The transverse-field Ising model on a 12-site fragment of the face-centred cubic lattice, at Γ = 1

With Pauli matrices on 12 sites, H = C − Γ Σ Xᵢ and C = Σ J ZᵢZⱼ over 21 bonds:
J = −1 on 1–2, 1–4, 1–5, 1–6, 2–5, 2–6, 3–7, 3–8, 4–6, 5–6, 5–10, 6–7, 6–10, 7–8, 7–9, 7–11, 7–12, 8–11, 8–12, 9–12, 11–12
Bound the lowest energy E₀.

Bounds are rounded outwards (lower ones down, upper ones up), and the values g(b) are rounded down before they are summed. Errors come from the printed bounds.

C is least, −21, in 2 configurations, such as all up. So −21 − 12×1 = −33 ≤ E₀ ≤ −21. Give each site half of its bonds' energy, of size at most ½Σ|J|. Xᵢ anticommutes with that, so E₀ ≥ −4×√(1² + 1²) − 2×√(1² + 1.5²) − 4×√(1² + 2²) − 2×√(1² + 3²) ≥ −24.532.

No off-diagonal element is positive, so E₀ ≥ min Hψ/ψ over configurations, for any ψ > 0 (Barta). Take ψ = r^(C/2) with r = 0.691. If flipping site i raises C by 2bᵢ, then Hψ/ψ = Σ g(bᵢ) with g(b) = −b/2 − 0.691ᵇ, which is at least −3.109 at b = 6, −2.228 at 4, −1.83 at 3, −1.478 at 2, −1.191 at 1, −1 at 0, −0.948 at −1, −1.095 at −2, −1.531 at −3, −2.387 at −4, −6.187 at −6. The worst configuration at each value of C:
C | configurations | down spins of the worst | Hψ/ψ
−21 | 2 | {} | 2g(6) + 4g(4) + 2g(3) + 4g(2) ≥ −24.702
−19 | 2 | {1,2,4,5,6,10} | 6g(4) + 2g(3) + 4g(2) ≥ −22.94
−17 | 8 | {3} | g(6) + 4g(4) + 2g(3) + 4g(2) + g(−2) ≥ −22.688
−15 | 12 | {2} | g(6) + 3g(4) + g(3) + 6g(2) + g(−3) ≥ −22.022
−13 | 32 | {1} | g(6) + 3g(4) + g(3) + 4g(2) + g(1) + g(0) + g(−4) ≥ −22.113
−11 | 76 | {1,2,4,5,10} | g(6) + 2g(4) + g(3) + 4g(2) + g(1) + 2g(0) + g(−4) ≥ −20.885
−9 | 122 | {6} | 3g(4) + g(3) + 4g(2) + g(1) + 2g(0) + g(−6) ≥ −23.804
−7 | 194 | {2,8} | 2g(4) + 6g(2) + g(1) + g(0) + g(−3) + g(−4) ≥ −19.433
−5 | 274 | {3,6} | g(4) + g(3) + 5g(2) + g(1) + 2g(0) + g(−2) + g(−6) ≥ −21.921
−3 | 426 | {2,7} | 7g(2) + g(1) + 2g(0) + g(−3) + g(−6) ≥ −21.255
−1 | 652 | {1,7} | 5g(2) + 2g(1) + 3g(0) + g(−4) + g(−6) ≥ −21.346
1 | 800 | {1,2,4,5,7,10} | 4g(2) + 2g(1) + 4g(0) + 2g(−6) ≥ −24.668
3 | 748 | {4,5,7} | 2g(2) + 2g(1) + 5g(0) + g(−2) + g(−4) + g(−6) ≥ −20.007
5 | 488 | {1,2,4,7,10} | 2g(2) + g(1) + 4g(0) + g(−1) + 2g(−2) + g(−4) + g(−6) ≥ −19.859
7 | 210 | {4,5,7,8} | g(1) + 5g(0) + g(−1) + 3g(−2) + 2g(−4) ≥ −15.198
9 | 50 | {1,2,4,7,8,10} | 4g(0) + 2g(−1) + 4g(−2) + 2g(−4) ≥ −15.05
So Barta's bound is E₀ ≥ −24.702.

The eigenvector certifies −22.97272 ≤ E₀ ≤ −22.97271. It has mean X ≈ 0.33, and weight ≈ 0.69 on the 2 minima of C. Optimized Barta and Rayleigh bounds, with sizes counted after symmetry, and errors from that upper end relative to the 1.97271 that it gains below −21:
  log ψ ∝ C (1 parameter): −24.697 (87%) and −22.339 (32%)
  a weight per bond (7 parameters): −23.566 (30%) and −22.793 (9.1%)
  + ZᵢZⱼ at distance 2 (13 parameters, 0.1 s): −23.179 (10%) and −22.837 (6.9%)
  + all ZᵢZⱼ (19 parameters, 0.1 s): −23.152 (9.1%) and −22.908 (3.3%)
  + any function of each bᵢ (26 parameters, 0.2 s): −22.990 (0.88%) and −22.960 (0.64%)
Minimizing ⟨H⟩ subject only to ⟨O†O⟩ ≥ 0 needs no enumeration. It gives −23.231 (13%; 61 moments) with O spanned by 1 and single Paulis, −23.231 (13%; 140 moments) with bond ZZ too and −22.9827 (0.51%; 853 moments, 1 s) with all bond strings.

The two simple lower bounds at other fields, each retuned:
Γ | anticommutation ≥ | r | Barta ≥ | E₀ ≤
0.25 | −21.25 | 0.54 | −21.47 | −21.12
3 | −42.27 | 0.8428 | −41.33 | −38.56
10 | −122.10 | 0.9495 | −121.35 | −120.57